When does the tail 1/r⁷ outside a hard core first bind in the s wave? Pointwise and averaged bounds

Take H = −∇² − g v(r) (ħ = 1, mass ½) in the continuum in three dimensions, with v(r) = 1/r⁷ outside a hard core at r = 1, where the wavefunction vanishes. Bound states with ℓ = 0 appear at g = g₁, g₂, …. Write the radial function at zero energy as f/r, and bound g₁ by iterating from f₀ = 1 − 1/r. Compare the start 1 − 1/r², and the case of ℓ = 1.

Bounds are rounded outwards (lower ones down, upper ones up), and Temple's parameter ρ is rounded down. Errors and gaps come from the printed numbers.

Let h = Gf be the bounded solution of −h″ = v f with h(1) = 0. G has a positive kernel and eigenvalues 1/gⱼ, so g₁ lies between the extremes of f/Gf for any positive f (Collatz–Wielandt). Put fₙ₊₁ = Gfₙ.

v f₀ = 1/r⁷ − 1/r⁸
f₁ = 1/105 − 1/(30r⁵) + 1/(42r⁶)
f₀/f₁ has an interior minimum just above 40 at r ≈ 1.1, and has its maximum 1/(1/105) = 105 at r = ∞.
v f₁ = 1/(105r⁷) − 1/(30r¹²) + 1/(42r¹³)
f₂ = 3/15400 − 1/(3150r⁵) + 1/(3300r¹⁰) − 1/(5544r¹¹)
f₁/f₂ has its minimum, from the slopes, (1/42)/(1/1848) = 44 at r = 1, and has its maximum (1/105)/(3/15400) = 440/9 ≈ 48.889 at r = ∞. Indeed f₁ − 44f₂ = (1 − z)³(3 + 9z + 18z² + 30z³ + 45z⁴ + 2z⁵ − 24z⁶ − 33z⁷ − 25z⁸)/3150 ≥ 0, with z = 1/r.
v f₂ = 3/(15400r⁷) − 1/(3150r¹²) + 1/(3300r¹⁷) − 1/(5544r¹⁸)
f₃ = 793/188496000 − 1/(154000r⁵) + 1/(346500r¹⁰) − 1/(792000r¹⁵) + 1/(1507968r¹⁶)
f₂/f₃ has its minimum, from the slopes, (1/1848)/(1/83776) = 136/3 ≈ 45.333 at r = 1, and has its maximum (3/15400)/(793/188496000) = 36720/793 ≈ 46.305 at r = ∞. Then f₄ is found in the same way, but not written out.

G is symmetric, so aᵢ₊ⱼ = ∫₁^∞ v fᵢ fⱼ dr depends only on i + j, and each aₖ/aₖ₊₁ is a Rayleigh quotient above g₁.
a₀ = 1/6 − 2/7 + 1/8 = 1/168 ≈ 0.005952381
a₁ = 1/630 − 1/735 − 1/330 + 1/210 − 1/546 = 8/63063 ≈ 0.0001268573, a₀/a₁ = 3003/64 ≈ 46.92188
a₂ = 1/30800 − 3/107800 − 1/34650 + 1/37800 + 1/52800 − 67/2356200 + 1/99792 = 131/47500992 ≈ 2.757837×10⁻⁶, a₁/a₂ = 78336/1703 ≈ 45.99883
a₃ = 241/4005916992 ≈ 6.016101×10⁻⁸, a₂/a₃ = 33143/723 ≈ 45.84094
a₄ = 281/213968218464 ≈ 1.313279×10⁻⁹, a₃/a₄ = 592137/12926 ≈ 45.80976

Temple's inequality needs a number ρ ≤ g₂. Here Tr G = ∫₁^∞ r v (1 − 1/r) dr = 1/30 ≈ 0.033333, so g₁ ≤ a₁/a₂ ≤ 46 gives g₂ ≥ 1/(1/30 − 1/46) ≥ 86.2. With ρ = 86.2, g₁ ≥ (ρaₖ₊₁ − aₖ)/(ρaₖ₊₂ − aₖ₊₁) if the numerator is positive, and k = 0 gives about 0.00498272/0.000110868. The row for fₙ gives the extremes of fₙ₋₁/fₙ, and then Temple's lower and Rayleigh's upper bound from the unrounded moments up to a₂ₙ, each pair with its relative gap.

iterate | least ratio | greatest | gap/g₁ | Temple | Rayleigh | gap/g₁
f₁ | 40.0 | 105.0 | 142% | 44.94 | 46.00 | 2.3%
f₂ | 44.0 | 48.9 | 11% | 45.774 | 45.8098 | 0.078%
f₃ | 45.33 | 46.31 | 2.1% | 45.8003 | 45.80190 | 0.0035%
f₄ | 45.69 | 45.901 | 0.46% | 45.801463 | 45.801536 | 0.00016%

A validated node count gives 45.8015183 < g₁ < 45.8015184, and g₂ ≈ 212.4. Measured from the middle of that interval, the last step divided the least ratio's error by 4.2 and Rayleigh's by 22. Knowing g₂ ≥ 212 would raise Temple's bound at f₂ to 45.80116, and cut its error from 0.060% to 0.00078%.

Starting instead from f₀ = 1 − 1/r²:
v f₀ = 1/r⁷ − 1/r⁹
f₁ = 13/840 − 1/(30r⁵) + 1/(56r⁷)
f₀/f₁ has an interior minimum just above 43.2 at r ≈ 1.2, and has its maximum 1/(13/840) = 840/13 ≈ 64.615 at r = ∞.
v f₁ = 13/(840r⁷) − 1/(30r¹²) + 1/(56r¹⁴)
f₂ = 337/1029600 − 13/(25200r⁵) + 1/(3300r¹⁰) − 1/(8736r¹²)
f₁/f₂ has an interior minimum just above 45.12 at r ≈ 1.08, and has its maximum (13/840)/(337/1029600) = 111540/2359 ≈ 47.283 at r = ∞.
a₀ = 1/6 − 1/4 + 1/10 = 1/60 ≈ 0.01666667
a₁ = 13/5040 − 13/6720 − 1/330 + 43/10920 − 1/840 = 149/411840 ≈ 0.0003617910, a₀/a₁ = 6864/149 ≈ 46.06711
a₂ = 1/126720 ≈ 7.891414×10⁻⁶, a₁/a₂ = 596/13 ≈ 45.84615
So a₁/a₂ gives g₁ ≤ 45.847, an error of 0.099% instead of 0.43%, and f₁/f₂ lies between 45.12 and 47.3, a gap of 4.8% instead of 11%.

For ℓ = 1, the radial function is f/r², −h″ + 2h′/r = v f with h(1) = 0, and aᵢ₊ⱼ = ∫₁^∞ v fᵢ fⱼ dr/r². From f₀ = 1 − 1/r:
v f₀ = 1/r⁷ − 1/r⁸
f₁ = 7/1080 − 1/(40r⁵) + 1/(54r⁶)
f₀/f₁ has an interior minimum just above 63.1 at r ≈ 1.2, and has its maximum 1/(7/1080) = 1080/7 ≈ 154.29 at r = ∞.
v f₁ = 7/(1080r⁷) − 1/(40r¹²) + 1/(54r¹³)
f₂ = 1297/14414400 − 7/(43200r⁵) + 1/(5200r¹⁰) − 1/(8316r¹¹)
f₁/f₂ has an interior minimum just above 66 at r ≈ 1.09, and has its maximum (7/1080)/(1297/14414400) = 280280/3891 ≈ 72.033 at r = ∞.
a₀ = 1/8 − 2/9 + 1/10 = 1/360 ≈ 0.002777778
a₁ = 7/8640 − 7/9720 − 1/520 + 47/15120 − 1/810 = 289/7076160 ≈ 0.00004084136, a₀/a₁ = 19656/289 ≈ 68.01384
a₂ = 31/51217920 ≈ 6.052569×10⁻⁷, a₁/a₂ = 43928/651 ≈ 67.47773
a₃ ≈ 8.983406×10⁻⁹, a₂/a₃ = 54501720/808931 ≈ 67.37499
a₄ ≈ 1.333801×10⁻¹⁰, a₃/a₄ ≈ 67.35192
Tr G = 1/40 = 0.025 and g₁ ≤ a₁/a₂ ≤ 67.48 allow ρ = 98.2. Temple's quotient at f₂ is about (2.76914×10⁻⁷)/(4.11452×10⁻⁹), so the moments give 67.301 ≤ g₁ ≤ 67.3520, while f₁/f₂ lies between 66.0 and 72.1. These gaps are 0.076% and 9.1% of the node count's g₁ ≈ 67.34.